Exactly solvable pieces for the spin-1/2 Heisenberg model on the bilayer kagome lattice, J = (1, 1)

Spins 1/2 sit on the infinite bilayer kagome lattice. Its 2D cell has six sites (A1 to A6), and A2(0,1) is A2 shifted by (0,1) cells. Each cell's 15 bonds form two symmetry classes:
class 1, J₁ = 1: A1–A2, A1–A2(0,1), A1–A3, A1–A3(−1,1), A2–A3, A2–A3(−1,0), A4–A5, A4–A5(−1,1), A4–A6, A4–A6(0,1), A5–A6, A5–A6(1,0) (in a layer, making separate nets)
class 2, J₂ = 1: A1–A4, A2–A6, A3–A5 (rungs, making dimers)
H = Σ J Sᵢ·Sⱼ counts each bond once, with ħ = 1. Bound the ground-state energy per site, e.

Decimal bounds are rounded outwards (lower ones down, upper ones up). Gaps and percentages come from the printed numbers.

Let cₖ be the mean of ⟨S·S⟩ over class k. The classes have 2 and 1/2 bonds per site, so e = 2c₁ + (1/2)c₂. An operator inequality on a small piece, averaged over its symmetry copies, constrains c₁ and c₂ in any state. Minimizing e under such constraints gives a lower bound. A piece's sites are numbered as listed, and a sum of spins shares its letter with its quantum number.

Single bonds allow −3/4 ≤ c₁, c₂ ≤ 1/4, so e ≥ −15/8, with the optimum c = (−3/4, −3/4).

Stars.
(a) On the five-arm star {A1, A2, A3, A4, A2(0,1), A3(−1,1)}, K = S₂+…+S₆ and T = S₁+K give S₁·K = (1/2)T(T+1) − (1/2)K(K+1) − 3/8, with minimum −7/4 at (K, T) = (5/2, 2) (next −5/4 at (3/2, 1), then −3/4 at (1/2, 0)). Its bonds 1–2, 1–3, 1–5, 1–6 (class 1) and 1–4 (class 2) give 4c₁ + c₂ ≥ −7/4, which the last optimum's −15/4 violates.
By (a), e = (1/2)(4c₁ + c₂) ≥ −7/8, now at c = (−1/4, −3/4).

Simplices.
(b) On the triangle {A1, A2, A3}, T = S₁+S₂+S₃ gives S₁·S₂ + S₁·S₃ + S₂·S₃ = (1/2)T(T+1) − 9/8, with minimum −3/4 at T = 1/2 (next 3/4 at 3/2). Its three bonds of class 1 give 3c₁ ≥ −3/4, which the last optimum's −3/4 just meets.
They gain nothing, as c = (−1/4, −3/4) still satisfies the one inequality kept for these pieces.

Complete multipartite pieces.
(c) On the square {A1, A5, A3, A4} (opposite corners first), K = S₁+S₂, L = S₃+S₄ and T = K+L give K·L = (1/2)T(T+1) − (1/2)L(L+1) − (1/2)K(K+1), with minimum −2 at (K, L, T) = (1, 1, 0) (next −1 at (1, 1, 1)). Its bonds 1–3, 2–4 (class 1) and 1–4, 2–3 (class 2) give 2c₁ + 2c₂ ≥ −2, which the last optimum's −2 just meets.
They gain nothing, as c = (−1/4, −3/4) still satisfies the one inequality kept for these pieces.

Pieces with weighted inner bonds.
(d) On the tailed triangle {A1, A4, A2, A3}, K = S₃+S₄, L = S₂+K and T = S₁+L give 2S₁·L + S₃·S₄ = T(T+1) − L(L+1) + (1/2)K(K+1) − 3/2, with minimum −9/4 at (K, L, T) = (0, 1/2, 0) and (1, 3/2, 1) (next −5/4 at (1, 1/2, 0)). Its bonds 1–3, 1–4, 3–4 (class 1) and 1–2 (class 2), counted with their weights, give 5c₁ + 2c₂ ≥ −9/4, which the last optimum's −11/4 violates.
(e) On the 6-site piece {A1, A4, A2, A3, A2(0,1), A3(−1,1)}, K = S₃+S₄, L = S₅+S₆, M = S₂+K+L and T = S₁+M give 2S₁·M + S₅·S₆ + S₃·S₄ = T(T+1) − M(M+1) + (1/2)L(L+1) + (1/2)K(K+1) − 9/4, with minimum −3 at (K, L, M, T) = (0, 0, 1/2, 0), (0, 1, 3/2, 1) and (1, 1, 5/2, 2) (next −2 at (0, 1, 1/2, 0) and (1, 1, 3/2, 1)), up to swapping like groups of sites. Its bonds 1–3, 1–4, 1–5, 1–6, 3–4, 5–6 (class 1) and 1–2 (class 2), counted with their weights, give 10c₁ + 2c₂ ≥ −3, which the last optimum's −4 violates.
By (d) and (e), e = (1/10)(5c₁ + 2c₂) + (3/20)(10c₁ + 2c₂) ≥ −9/40 − 9/20 = −27/40, now at c = (−3/20, −3/4).

Trial states give upper bounds.
Point the spins in a plane, with A1 at 0°, A2 at 120°, A3 at 240°, A4 at 180°, A5 at 60°, A6 at 300° in every cell. Then c₁ = (1/4)cos 120° and c₂ = (1/4)cos 180°, so e ≤ −3/8 = −0.375.
Put A3, A4 and A6 down and A1, A2 and A5 up in every cell. Then 8 of 12 and 3 of 3 bonds are antiparallel, so c = (−1/12, −1/4) and e ≤ −7/24 < −0.2916.
On each antiparallel bond, with i up and j down, now apply exp(−2iθ SˣᵢSʸⱼ), and write s = sin θ, u = cos θ. These gates commute, and a partner of spin S shortens a site's mean spin by u^(2S). Summing 2S over a site's partners gives m = 3 (A1, A2, A4, A6) and 5 (A3, A5). With g = uᵐ⁻¹, a gated bond's ⟨S·S⟩ is multiplied by gᵢgⱼ + s(gᵢ + gⱼ), and any other's by u^(2S) for each partner that its ends don't share:
  c₁ = (1/12)u⁴ − (1/6)u⁶ − (1/6)su² − (1/6)su⁴
  c₂ = −(1/6)u⁴ − (1/12)u⁸ − (1/3)su² − (1/6)su⁴
At s = 0.33, c ≈ (−0.1444, −0.3266) and e ≤ −0.4521.
Or isolate the square {A1, A6, A2, A4} and the bond {A3, A5}, repeated in every cell. Rotation-averaged ground states make all other bonds vanish. On {A1, A6, A2, A4}, the levels are those of (c). So e ≤ (−2 − 3/4)/6 = −11/24 < −0.4583.

Each row keeps the pieces above it, except in the last column. Gaps run from the exact fractions above to the −11/24 of the product of pieces, relative to its magnitude.
pieces added | inequalities kept for these pieces (the strongest for each left side) | e ≥ | gap | e ≥ from these and single bonds
single bonds | 4 | −1.8750 | 309% | −1.8750
stars | 5 | −0.8750 | 91% | −0.8750
simplices | 1 | −0.8750 | 91% | −0.8750
complete multipartite pieces | 1 | −0.8750 | 91% | −1.6250
pieces with weighted inner bonds | 8 | −0.6750 | 47% | −0.6750
The last column also rests on:
  for simplices, e = (1/2)c₂ + (2/3)(3c₁) ≥ −3/8 − 1/2 = −7/8
  for complete multipartite pieces, e = (3/2)c₁ + (1/4)(2c₁ + 2c₂) ≥ −9/8 − 1/2 = −13/8
Of the inequalities kept in all rows together, ten aren't printed above, as no bound in the table needs them.

So −0.6750 ≤ e ≤ −0.4583. With e ≤ −11/24, the inequalities above force −0.250 ≤ c₁ ≤ −0.041; c₂ ≤ 0.084.

Varying J₂ alone needs no new inequality. The bound is then a broken line:
J₂ | optimal c | e ≥
0 to 4/5 | (−1/4, −1/4) | −1/2 − (1/8)J₂
4/5 to 2 | (−3/20, −3/4) | −3/10 − (3/8)J₂